8 particles with the Coulomb repulsion 1/r in a periodic 3D cell

8 identical classical particles lie in a periodic cell of volume 8, which is a 1 : 1 : 2 box. They and their images interact by v(r) = 1/r, in a uniform neutralizing background. Enclose e₀, the least value of the energy per particle e.

Bounds, including those on the frustration, are rounded outwards (lower ones down, upper ones up). Gaps come from the printed bounds.

The edges are 1.587, 1.587, 3.175, and the wave exp(2πik·x) with indices (n₁ n₂ n₃) has k² = q/10.079, where q = 4n₁² + 4n₂² + n₃². Take Ewald's split v = s + w with s = erfc(√π r)/r, and let a hat denote the Fourier transform. Then e = b + ½ Σ s(r) + ½ Σ m ŵ(k). The first sum is over a particle's partners and images, averaged over particles, and the second over k ≠ 0, with m = |Σ exp(2πik·x)|²/64. The constant is b = [−ŝ(0) − w(0)]/2 = −1.5. Both sums are nonnegative, and a particle's own images give 8.72×10⁻⁵, so e₀ ≥ −1.5000.

A Bravais lattice fits if its reciprocal basis has integer indices with determinant ±8. The best found are:
basis | q | first three r (partners) | ½ Σ s | ½ Σ m ŵ | e, at most
(1 1 2) (1 −1 2) (1 1 −2) | 12, 12, 12 | 1.122 (12), 1.587 (6), 1.944 (24) | 0.0263252 | 0.0295338 | −1.4441410
(1 1 1) (1 −1 −2) (1 −1 2) | 9, 12, 12 | 1.012 (4), 1.122 (4), 1.286 (4) | 0.0330 | 0.0386 | −1.4284
(1 0 2) (1 −1 −2) (1 1 −2) | 8, 12, 12 | 0.972 (4), 1.122 (4), 1.485 (8) | 0.03990 | 0.04862 | −1.4114
(1 −1 0) (1 0 3) (1 1 −2) | 8, 13, 12 | 0.931 (2), 0.972 (2), 1.223 (6) | 0.04222 | 0.04920 | −1.4085
None of 304 numerical descents beats the first.

Following Delsarte and Yudin, move a function g(x) = Σ g_k cos(2πk·x)/8 from the first sum to the second. Both stay nonnegative if g lies below s summed over images and g_k ≥ −ŵ(k), and the bound rises by [g₀ − g(0)]/2. Linear programs find g, and Taylor bounds on boxes prove the inequality. Gaps are relative to the 0.0559 between b and the upper bound. Unused waves have g_k = 0, so their ½ Σ m ŵ is dropped, which is listed for the best trial on the same scale. The relaxed (dual) optimum can give an unused wave an impossible m ≤ −0.002, and the first with k² < 5.5 is named.
q up to | waves | lower bound | gap | dropped | violated | seconds
1 | 2 | −1.4963 | 93% | 53% | m(0 0 2) = −0.71 | 0.1
5 | 16 | −1.4751 | 55% | 53% | m(1 0 2) = −0.21 | 0.2
12 | 46 | −1.44834 | 7.5% | 7.4% | m(1 0 4) = −0.013 | 0.3
24 | 140 | −1.4441703 | 0.052% | under 0.1% | – | 0.3 (second of two passes)
36 | 232 | −1.4441422 | 0.0021% | under 0.1% | – | 0.1 (second of two passes)
So −1.4441422 ≤ e₀ ≤ −1.4441410. The smallest gaps also reflect the solver's tolerance, which tightens from row to row.

Some waves of the best certificate, with m averaged over those related by symmetry (uncertified; 0 means zero within the solvers' tolerance):
indices | number | q | k | ŵ | ŵ + g_k | m, relaxed | m, trial
(0 0 1) | 2 | 1 | 0.315 | 2.35 | 2.32 | 0 | 0
(0 0 2) | 2 | 4 | 0.630 | 0.231 | 0.191 | 0 | 0
(1 0 0) | 4 | 4 | 0.630 | 0.231 | 0.191 | 0 | 0
(1 0 1) | 8 | 5 | 0.704 | 0.135 | 0.0950 | 0 | 0
(1 0 2) | 8 | 8 | 0.891 | 0.0331 | 0.00563 | 0 | 0
(1 1 0) | 4 | 8 | 0.891 | 0.0331 | 0.0040 | 0 | 0
(0 0 3) | 2 | 9 | 0.945 | 0.0216 | 0.00011 | 0 | 0
(1 1 1) | 8 | 9 | 0.945 | 0.0216 | 3.3×10⁻⁵ | 0 | 0
(1 1 2) | 8 | 12 | 1.091 | 0.00635 | 0 | 1 | 1
(1 0 3) | 8 | 13 | 1.136 | 0.00429 | 2.3×10⁻⁵ | 0 | 0
(0 0 4) | 2 | 16 | 1.260 | 0.00137 | 0 | 1 | 1
(2 0 0) | 4 | 16 | 1.260 | 0.00137 | 0 | 1 | 1
(1 1 3) | 8 | 17 | 1.299 | 0.000943 | 3.0×10⁻⁵ | 0 | 0
(2 0 1) | 8 | 17 | 1.299 | 0.000943 | 3.1×10⁻⁵ | 0 | 0

The infinite bcc crystal has e = −1.44423075. This cell provably frustrates it, by between 8.85×10⁻⁵ and 8.98×10⁻⁵ per particle.